Lowest energy at 1 flux quantum per cell in a hexagonal lattice with plane group p3

A spinless charge in the infinite plane has H = (−i∇ − A)² + V, with

V = 0.05 C₁ + 0.1 C₂ − 0.05 C₃ + 0.05 C₄
C₁ = cos x + cos y + cos(x − y)
C₂ = sin x − sin y − sin(x − y)
C₃ = cos(2x − y) + cos(x − 2y) + cos(x + y)
C₄ = sin(2x − y) − sin(x − 2y) − sin(x + y)

The coordinates are the phases bᵢ·r of the cell's reciprocal basis, so ∇² = ∂x² + ∂x∂y + ∂y², with energies in units of ħ²b₁²/2m. Reciprocal vectors G = (h, j) have integer entries, and |G|² = h² + hj + j². Lengths are in units of 1/b₁. The field B = curl A is uniform, and B times the cell's area is 2π × 1. Bound the bottom E₀ of the spectrum.

Bounds are rounded outwards (lower ones down, upper ones up) unless marked ≈, and the factors exp(−X/2) and √(1 − exp(−X)) below are rounded up. Percentages come from the printed numbers.

The cell's area is 4π²/√0.75, so B ≈ 0.1378322, and without V the Landau levels are (2n + 1)B. Term by term V ≥ −(0.05×3 + 0.1×3 + 0.05×3 + 0.05×3) = −0.75, and subdividing the cell proves V ≥ v = −0.485. Hence E₀ ≥ B + v ≥ −0.3472. By the diamagnetic inequality, E₀ is also at least its value with no field, which plane waves put above −0.0251. To mix the two, let K = (−i∇ − A)² ≥ B and write H = 0.5K + (0.5K + V). The bracket is at least the bottom of −0.5∇² + V, which plane waves put above −0.0574. So E₀ ≥ 0.5B − 0.0574 ≥ 0.0115, better than either.

Let P project on the lowest Landau level. It turns a wave exp(iG·r) into exp(−X/2) times a unitary, with X = |G|²/2B. These are the waves of V and V²:

wave | G² | sum of coefficients' sizes ≤ | X | exp(−X/2) ≤
C₁ | 1 | 3 | 3.628 | 0.164
C₂ | 1 | 3 | 3.628 | 0.164
C₃ | 3 | 3 | 10.9 | 0.005
C₄ | 3 | 3 | 10.9 | 0.005
C₅ = cos 2x + cos 2y + cos(2x − 2y) | 4 | 3 | 14.5 | 0.001
C₆ = sin 2x − sin 2y − sin(2x − 2y) | 4 | 3 | 14.5 | 0.001
C₇ = cos(3x − y) + cos(2x − 3y) + cos(x + 2y) | 7 | 3 | 25.4 | 0.001
C₈ = sin(3x − y) − sin(2x − 3y) − sin(x + 2y) | 7 | 3 | 25.4 | 0.001
C₉ = cos(3x − 2y) + cos(2x + y) + cos(x − 3y) | 7 | 3 | 25.4 | 0.001
C₁₀ = sin(3x − 2y) − sin(2x + y) − sin(x − 3y) | 7 | 3 | 25.4 | 0.001
C₁₁ = cos 3x + cos 3y + cos(3x − 3y) | 9 | 3 | 32.6 | 0.001
C₁₃ = sin(4x − 2y) − sin(2x − 4y) − sin(2x + 2y) | 12 | 3 | 43.5 | 0.001

So ‖PVP‖ ≤ 0.15×0.164 + 0.3×0.164 + 0.15×0.005 + 0.15×0.005 = 0.0753. Each wave leaks out of the level with amplitude √(1 − exp(−X)), so the squared coupling to higher levels is at most (0.15×0.987 + 0.3×0.987 + 0.15×1 + 0.15×1)² ≤ 0.5538. It's also at most ‖PV²P‖, and
V² = 0.02625 − 0.0125 C₁ − 0.02 C₂ + 0.0125 C₃ + 0.005 C₄ − 0.00875 C₅ + 0.015 C₆ − 0.0075 C₇ − 0.0025 C₈ + 0.0025 C₉ + 0.0075 C₁₀ + 0.005 C₁₁ − 0.0025 C₁₃
makes that at most 0.02625 + 0.0375×0.164 + 0.06×0.164 + 0.0375×0.005 + 0.015×0.005 + 0.02625×0.001 + 0.045×0.001 + 0.0225×0.001 + 0.0075×0.001 + 0.0075×0.001 + 0.0225×0.001 + 0.015×0.001 + 0.0075×0.001 ≤ 0.0427. The two blocks of H are at least B − 0.0753 ≥ 0.06253 and 3B + v ≥ −0.07151. The 2×2 matrix with that diagonal and squared coupling 0.0427 gives E₀ ≥ −0.2218, which is no improvement. From above, the level's Gaussian state damps each wave by exp(−X). Centred at (4/3, 2/3)π, where C₁ ≈ −1.50, C₂ ≈ −2.60, C₃ ≈ 3.00 and C₄ ≈ 0, it gives E₀ ≤ 0.1290.

The unitaries for (1, 0) and (0, 1) commute up to exp(±2πi × 1), so they reduce to plain phases exp(iθ₁) and exp(iθ₂). Now let P keep N levels. At each θ, Ritz's method gives an upper bound. Any E < (2N + 1)B + v is a lower one if no eigenvalue falls below it on subtracting [PV²P − (PVP)²]/[(2N + 1)B + v − E] (Schur). The best state's energy is stationary in θ, so a grid of half-spacing δ misses it by at most ½Σ|V(G)|(|h| + |j|)²δ² ≈ 1.11δ², an allowance that the lower bounds include.

N | (2N + 1)B + v | E₀ ≥ | E₀ ≤ | width/(B − E₀) | allowance for θ | time
1 | −0.07 | −0.1831 | 0.1084 | 490% | 0.0038 | 2.3 s
2 | 0.20 | −0.0290 | 0.1084 | 231% | 0.0038 | 2.4 s
4 | 0.76 | 0.0597 | 0.0869 | 46% | 0.00042 | 3.4 s
8 | 1.86 | 0.0759 | 0.0814 | 9.2% | 4.7×10⁻⁵ | 4.3 s
32 | 8.47 | 0.078270 | 0.078318 | 0.081% | 4.7×10⁻⁵ | 6.9 s

So 0.078270 ≤ E₀ ≤ 0.078318, and the lattice lowers the energy by between 0.059514 and 0.059563. The table's percentages take B − E₀ as 0.059514. At other fields:

flux quanta | B | E₀ | B − E₀
0 | 0 | [−0.0251, −0.0250] | [0.0250, 0.0251]
1 | 0.1378322 | [0.078270, 0.078318] | [0.059514, 0.059563]
2 | 0.27566 | [0.1728, 0.1731] | [0.1025, 0.1029]